Ground-state bootstrap of a tetrahedron of double wells

On the whole of ℝ⁴, with ħ = 1, H = ½(p_x² + p_y² + p_z² + p_w²) + V and
  V = −2(x² + y² + z² + w²) + (x⁴ + y⁴ + z⁴ + w⁴) + 0.25[(x² − w²)² + (x² − y²)² + (x² − z²)² + (y² − w²)² + (y² − z²)² + (z² − w²)²].
Bound the ground energy E₀ on both sides.

Bounds, including derived ones, are rounded outwards (lower ones down, upper ones up). Widths, growth factors and percentages come from the printed numbers, and keep two significant digits.

Expanded, V = 1.75x⁴ − 0.5x²y² − 0.5x²z² − 0.5x²w² + 1.75y⁴ − 0.5y²z² − 0.5y²w² + 1.75z⁴ − 0.5z²w² + 1.75w⁴ − 2x² − 2y² − 2z² − 2w². The ground state is invariant under w → −w, z → −z, y → −y, x → −x, (z, w) → (w, z), (y, z) → (z, y) and (x, y) → (y, x). The partial derivatives of V are
  V_x = 7x³ − xy² − xz² − xw² − 4x
  V_y = −x²y + 7y³ − yz² − yw² − 4y
  V_z = −x²z − y²z + 7z³ − zw² − 4z
  V_w = −x²w − y²w − z²w + 7w³ − 4w
Stationarity, ⟨[H, O]⟩ = 0, gives
  O = xp_x: ⟨p_x²⟩ = 7⟨x⁴⟩ − ⟨x²y²⟩ − ⟨x²z²⟩ − ⟨x²w²⟩ − 4⟨x²⟩
So E₀ = ⟨ε⟩, with ε = 5.25x⁴ − 1.5x²y² − 1.5x²z² − 1.5x²w² + 5.25y⁴ − 1.5y²z² − 1.5y²w² + 5.25z⁴ − 1.5z²w² + 5.25w⁴ − 4x² − 4y² − 4z² − 4w².

Every state has ⟨O†O⟩ ≥ 0, and the ground state also has ⟨O†[H, O]⟩ ≥ 0, as O cannot lower its energy. For O = ∂_x + W, with a polynomial W, these are ⟨P⟩ ≥ 0 and ⟨N⟩ ≥ 0, where
  P = xV_x + W² − W_x, N = ½V_xx − 2WV_x + 0.5|∇W|², and likewise in the other variables.

From below:
  O = ∂_x + 0.5x: P₁ = 7x⁴ − x²y² − x²z² − x²w² − 3.75x² − 0.5
  O = ∂_y + 0.5y: P₂ = −x²y² + 7y⁴ − y²z² − y²w² − 3.75y² − 0.5
  O = ∂_z + 0.5z: P₃ = −x²z² − y²z² + 7z⁴ − z²w² − 3.75z² − 0.5
  O = ∂_w + 0.5w: P₄ = −x²w² − y²w² − z²w² + 7w⁴ − 3.75w² − 0.5
  ε − 0.5P₁ − 0.5P₂ − 0.5P₃ − 0.5P₄ = 1.75x⁴ − 0.5x²y² − 0.5x²z² − 0.5x²w² + 1.75y⁴ − 0.5y²z² − 0.5y²w² + 1.75z⁴ − 0.5z²w² + 1.75w⁴ − 2.125x² − 2.125y² − 2.125z² − 2.125w² + 1
This equals −3.7 + vᵀGv, where the positive pivots of G's Gaussian elimination show that it is a sum of squares:
  v = (w², z², y², x², 1), G = [1.75, −0.25, −0.25, −0.25, −1.0625; −0.25, 1.75, −0.25, −0.25, −1.0625; −0.25, −0.25, 1.75, −0.25, −1.0625; −0.25, −0.25, −0.25, 1.75, −1.0625; −1.0625, −1.0625, −1.0625, −1.0625, 4.7], pivots ≈ 1.8, 1.7, 1.7, 1.6, 0.18
Hence E₀ ≥ −3.7.

From above:
  O = ∂_x + 3.38x: N₅ = −47.32x⁴ + 6.76x²y² + 6.76x²z² + 6.76x²w² + 37.54x² − 0.5y² − 0.5z² − 0.5w² + 3.7122
  O = ∂_y + 3.38y: N₆ = 6.76x²y² − 47.32y⁴ + 6.76y²z² + 6.76y²w² − 0.5x² + 37.54y² − 0.5z² − 0.5w² + 3.7122
  O = ∂_z + 3.38z: N₇ = 6.76x²z² + 6.76y²z² − 47.32z⁴ + 6.76z²w² − 0.5x² − 0.5y² + 37.54z² − 0.5w² + 3.7122
  O = ∂_w + 3.38w: N₈ = 6.76x²w² + 6.76y²w² + 6.76z²w² − 47.32w⁴ − 0.5x² − 0.5y² − 0.5z² + 37.54w² + 3.7122
  −ε − 0.111N₅ − 0.111N₆ − 0.111N₇ − 0.111N₈ = 0.00252x⁴ − 0.00072x²y² − 0.00072x²z² − 0.00072x²w² + 0.00252y⁴ − 0.00072y²z² − 0.00072y²w² + 0.00252z⁴ − 0.00072z²w² + 0.00252w⁴ − 0.00044x² − 0.00044y² − 0.00044z² − 0.00044w² − 1.6482168
This equals −1.7 + vᵀGv:
  v = (w², z², y², x², 1), G = [0.00252, −0.00036, −0.00036, −0.00036, −0.00022; −0.00036, 0.00252, −0.00036, −0.00036, −0.00022; −0.00036, −0.00036, 0.00252, −0.00036, −0.00022; −0.00036, −0.00036, −0.00036, 0.00252, −0.00022; −0.00022, −0.00022, −0.00022, −0.00022, 0.0517832], pivots ≈ 0.0025, 0.0025, 0.0024, 0.0023, 0.052
Hence E₀ ≤ 1.7.

Give weight 1 to x, y, z and w and weight 2 to each momentum. Both conditions, for all O up to a total weight, and stationarity, for products of two such O, form a semidefinite program in the moments. Its least and greatest ⟨H⟩ bound E₀, and its duals are checked exactly. The width between the bounds is relative to the zero-point energy, E₀ − min V ≈ 4.39.

constraints | free moments | lower | upper | width | seconds
⟨V⟩ with position moments only | 3 | −4.0001 | none | — | 0.03
weight 2, without ⟨O†[H, O]⟩ ≥ 0 | 3 | −3.52 | none | — | 0.1
weight 2 (19 operators) | 3 | −3.52 | 1.65 | 1.2 | 0.07
weight 3 (55 operators) | 7 | 0.24 | 1.51 | 0.29 | 0.5
weight 4 (140 operators) | 14 | 0.3858 | 0.68 | 0.067 | 1
weight 5 (316 operators) | 25 | 0.38830 | 0.3931 | 0.0011 | 3
weight 6 (660 operators) | 44 | 0.3884538 | 0.388510 | 1.3×10⁻⁵ | 10
weight 7 (1284 operators) | 74 | 0.38845937 | 0.38846019 | 1.9×10⁻⁷ | 47

Trial states give E₀ ≤ 0.404 (Hartree product) and E₀ ≤ 0.38846020 (26 oscillator states a variable). The bootstrap's upper bound passes the first at weight 5.

With constraints left out at weight 5, each bound's distance from the opposite end of the best interval, [0.38845937, 0.38846019], grows by the factor in brackets:

restriction | lower | upper
momenta appear in no product | 0.23 (×990) | 1.65 (×270)
no product of two momenta | 0.3855 (×18) | 0.81 (×91)
no O above weight 2 mixes variables | 0.368 (×130) | 0.64 (×54)
no O above weight 2 mixes three variables | 0.38820 (×1.6) | 0.3938 (×1.2)
⟨O†[H, O]⟩ ≥ 0 only to weight 4, stationarity kept | 0.3858 (×17) | 0.68 (×63)

The same constraints bound other means. The further columns are uncertified.

mean of | certified at weight 5 | a loose optimum at weight 2, without ⟨O†[H, O]⟩ ≥ 0 | Hartree product state
x² | [0.44878, 0.44957] | 1.06 | 0.44
x²y² | [0.2119, 0.2135] | 1.12 | 0.20
x⁴ | [0.4513, 0.4527] | 1.12 | 0.44
p_x² | [0.7279, 0.7303] | 0.24 | 0.73

The covariance of x² and y² is in [0.0097, 0.0121], so they are correlated. The variance of x is at least 0.448, so the dipole sum rule makes its polarizability at least 4 × 0.448² ≥ 0.802. A Gaussian with variances 0.34, 0.34, 0.34 and 0.34 gives E₀ ≤ 0.832, above the best upper bound by 10% of the zero-point energy.